Is there a bond in the 5fφ state of BHe⁶⁺?

An electron in ℝ³ has H = −½Δ − 5/r_A − 2/r_B in atomic units, with A and B fixed R apart. In ξ = (r_A+r_B)/R and η = (r_B−r_A)/R, the level that becomes 5f in the united atom, 5fφ, has axial angular momentum m = 3, one node in ξ and no node in η. With its energy E(R), does W = E + 10/R have a well, or dip under its limit at infinite R?

Bounds are rounded outwards (lower ones down, upper ones up), with distances after "good to" rounded up. The percentage and the limit on t come from the printed numbers, and are rounded down.

At large R, 5fφ becomes A's n = 5 parabolic state with n₁ = 1, n₂ = 0, at −1/2. There W ≈ −1/2 + 8/R + 3/R² + 18/R³ (uncertified), which repels at long range through the charges 2 and 4 of the fragments.

With E = −2p²/R², 2r_Ar_B(H−E) is the sum of X = −∂(ξ²−1)∂ + 9/(ξ²−1) + p²(ξ²−1) − 7Rξ on ξ > 1 and Y = −∂(1−η²)∂ + 9/(1−η²) + p²(1−η²) − 3Rη on |η| < 1. X's second eigenvalue α and Y's lowest β grow with p and cancel at the level, so 5fφ lies above a trial energy exactly when α + β > 0 there. On Laguerre and Legendre series, X and Y are diagonal plus a sum of squares. Dropping the squares beyond a cut gives exact floors under α and β, and zeroing the coefficients beyond it gives ceilings. At R = 80, cuts at N Laguerre and L Legendre terms give:
N | L | W ≥ | W ≤ | above −1/2?
3 | 12 | −0.765 | −0.344 | undecided
3 | 14 | −0.642 | −0.372 | undecided
3 | 16 | −0.526 | −0.388 | undecided
3 | 18 | −0.440 | −0.395 | yes
3 | 20 | −0.407 | −0.398 | yes
3 | 23 | −0.400 | −0.399 | yes

By the virial theorem the product RE falls as R grows, with slope −⟨−½Δ⟩. So a floor under E at R keeps W ≥ −1/2 inwards as far as (RE + 10)/(−1/2). From R = 80:
E(80) ≥ −0.525, so RW ≥ 80×(−0.525) + 10 = −32, good to 64.
E(64) ≥ −0.531, so RW ≥ 64×(−0.531) + 10 = −23.984, good to 48.
E(48) ≥ −0.541, so RW ≥ 48×(−0.541) + 10 = −15.968, good to 32.
E(32) ≥ −0.56, so RW ≥ 32×(−0.56) + 10 = −7.92, good to 16.
E(16) ≥ −0.612, so RW ≥ 16×(−0.612) + 10 = 0.208, which isn't negative.
These 5 steps (30 ms) prove W ≥ −1/2 for all R ≤ 80. They exclude neither a well above −1/2 nor one beyond 80. The 8/R alone would allow steps of 8/(1/2) ≈ 16; the first is 16, and the shortest but the last 16.

At R = 80, E ≤ −0.5245 lies at least 0.0245 under −1/2, which is at least 19.6% of the repulsion 10/80. Multiplying both charges by t and dividing R by t multiplies E by t² and the repulsion by t³, so 5fφ would dip under its limit for t < 0.196.